Power iteration with two-sided bounds for two electrons on a graph of six sites and eight bonds

The bonds ⟨ij⟩ are 1–2, 2–3, 2–4, 2–5, 2–6, 4–5, 4–6, 5–6. An up and a down electron hop with amplitude −t, and have energy U on the same site and V on bonded sites. Enclose the lowest eigenvalue E₀ for
  (a) t = 1; U = 3; V = −1
  (b) t = 2; U = −8; V = −1
  (c) t = 1; U = −4; V = −1

Bounds are rounded outwards (lower ones down, upper ones up). Percentages come from the rounded numbers as printed.

(a) Let ψ depend on the particles' sites, in the order named. No off-diagonal element is positive, so by Perron–Frobenius some ground state is nonnegative and has every symmetry. Up to the site permutations (4 5 6), (1 3) and (4 5), and exchanging the electrons, the amplitudes (with their weights) are ψ₁ on [1,1] (2), ψ₂ on [1,2] (4), ψ₃ on [1,3] (2), ψ₄ on [1,4] (12), ψ₅ on [2,2] (1), ψ₆ on [2,4] (6), ψ₇ on [4,4] (3), ψ₈ on [4,5] (6). The weight w counts the configurations that share an amplitude. H is symmetric for the squared norm Σ wψ², and ⟨H⟩ = Σ wψ(Hψ)/Σ wψ². On the amplitudes, H acts as
  (Hψ)₁ = 3ψ₁ − 2ψ₂
  (Hψ)₂ = −ψ₁ − ψ₂ − ψ₃ − 3ψ₄ − ψ₅
  (Hψ)₃ = −2ψ₂
  (Hψ)₄ = −ψ₂ − 2ψ₄ − ψ₆
  (Hψ)₅ = −4ψ₂ + 3ψ₅ − 6ψ₆
  (Hψ)₆ = −2ψ₄ − ψ₅ − 3ψ₆ − ψ₇ − 2ψ₈
  (Hψ)₇ = −2ψ₆ + 3ψ₇ − 4ψ₈
  (Hψ)₈ = −2ψ₆ − 2ψ₇ − 3ψ₈

For any positive ψ, E₀ lies between the least and the greatest ratio Hψ/ψ (Collatz–Wielandt), taken entry by entry. A well-chosen constant minus H amplifies the ground state. Apply 5 − H repeatedly, removing common factors. Each row gives valid bounds, rounded outwards, with the first entry that sets each, and the best are kept:
ψ | Hψ | least ratio | greatest ratio
(1, 1, 1, 1, 1, 1, 1, 1) | (1, −7, −2, −4, −7, −9, −3, −7) | −9.0000 (ψ₆) | 1.0000 (ψ₁)
(4, 12, 7, 9, 12, 14, 8, 12) | (−12, −62, −24, −44, −96, −104, −52, −80) | −8.0000 (ψ₅) | −3.0000 (ψ₁)
(32, 122, 59, 89, 156, 174, 92, 140) | (−148, −636, −244, −474, −1064, −1228, −632, −952) | −7.0575 (ψ₆) | −4.1355 (ψ₃)
The last ψ has ⟨H⟩ = (−9472 − 310368 − 28792 − 506232 − 165984 − 1282032 − 174432 − 799680)/(2048 + 59536 + 6962 + 95052 + 24336 + 181656 + 25392 + 117600) ≤ −6.3931.

Hence −7.0575 ≤ E₀ ≤ −6.3931, a gap of 12% of the trial energy's depth below the best unsymmetrized configuration (at −1). Numerically (uncertified) E₀ ≈ −6.6221, so the lower bound has 66% of the slack.

(b) Now
  (Hψ)₁ = −8ψ₁ − 4ψ₂
  (Hψ)₂ = −2ψ₁ − ψ₂ − 2ψ₃ − 6ψ₄ − 2ψ₅
  (Hψ)₃ = −4ψ₂
  (Hψ)₄ = −2ψ₂ − 4ψ₄ − 2ψ₆
  (Hψ)₅ = −8ψ₂ − 8ψ₅ − 12ψ₆
  (Hψ)₆ = −4ψ₄ − 2ψ₅ − 5ψ₆ − 2ψ₇ − 4ψ₈
  (Hψ)₇ = −4ψ₆ − 8ψ₇ − 8ψ₈
  (Hψ)₈ = −4ψ₆ − 4ψ₇ − 5ψ₈

Apply −1 − H repeatedly:
ψ | Hψ | least ratio | greatest ratio
(1, 1, 1, 1, 1, 1, 1, 1) | (−12, −13, −4, −8, −28, −17, −20, −13) | −28.0000 (ψ₅) | −4.0000 (ψ₃)
(11, 12, 3, 7, 27, 16, 19, 12) | (−136, −136, −48, −84, −504, −248, −312, −200) | −18.6667 (ψ₅) | −11.3333 (ψ₂)
(125, 124, 45, 77, 477, 232, 293, 188) | (−1496, −1880, −496, −1020, −7592, −3760, −4776, −3040) | −16.3004 (ψ₇) | −11.0222 (ψ₃)
The last ψ has ⟨H⟩ = −18776128/1188036 ≤ −15.8043.

Hence −16.3004 ≤ E₀ ≤ −15.8043, a gap of 6.4% of the trial energy's depth below the best unsymmetrized configuration (at −8). Numerically E₀ ≈ −15.9500, so the lower bound has 71% of the slack.

(c) Now
  (Hψ)₁ = −4ψ₁ − 2ψ₂
  (Hψ)₂ = −ψ₁ − ψ₂ − ψ₃ − 3ψ₄ − ψ₅
  (Hψ)₃ = −2ψ₂
  (Hψ)₄ = −ψ₂ − 2ψ₄ − ψ₆
  (Hψ)₅ = −4ψ₂ − 4ψ₅ − 6ψ₆
  (Hψ)₆ = −2ψ₄ − ψ₅ − 3ψ₆ − ψ₇ − 2ψ₈
  (Hψ)₇ = −2ψ₆ − 4ψ₇ − 4ψ₈
  (Hψ)₈ = −2ψ₆ − 2ψ₇ − 3ψ₈

Apply −H repeatedly:
ψ | Hψ | least ratio | greatest ratio
(1, 1, 1, 1, 1, 1, 1, 1) | (−6, −7, −2, −4, −14, −9, −10, −7) | −14.0000 (ψ₅) | −2.0000 (ψ₃)
(6, 7, 2, 4, 14, 9, 10, 7) | (−38, −41, −14, −24, −138, −73, −86, −59) | −9.8572 (ψ₅) | −5.8571 (ψ₂)
(38, 41, 14, 24, 138, 73, 86, 59) | (−234, −303, −82, −162, −1154, −609, −726, −495) | −8.4419 (ψ₇) | −5.8571 (ψ₃)
The last ψ has ⟨H⟩ = (−17784 − 49692 − 2296 − 46656 − 159252 − 266742 − 187308 − 175230)/(2888 + 6724 + 392 + 6912 + 19044 + 31974 + 22188 + 20886) ≤ −8.1522.

Hence −8.4419 ≤ E₀ ≤ −8.1522, a gap of 7.0% of the trial energy's depth below the best unsymmetrized configuration (at −4). Numerically E₀ ≈ −8.2462, so the lower bound has 68% of the slack.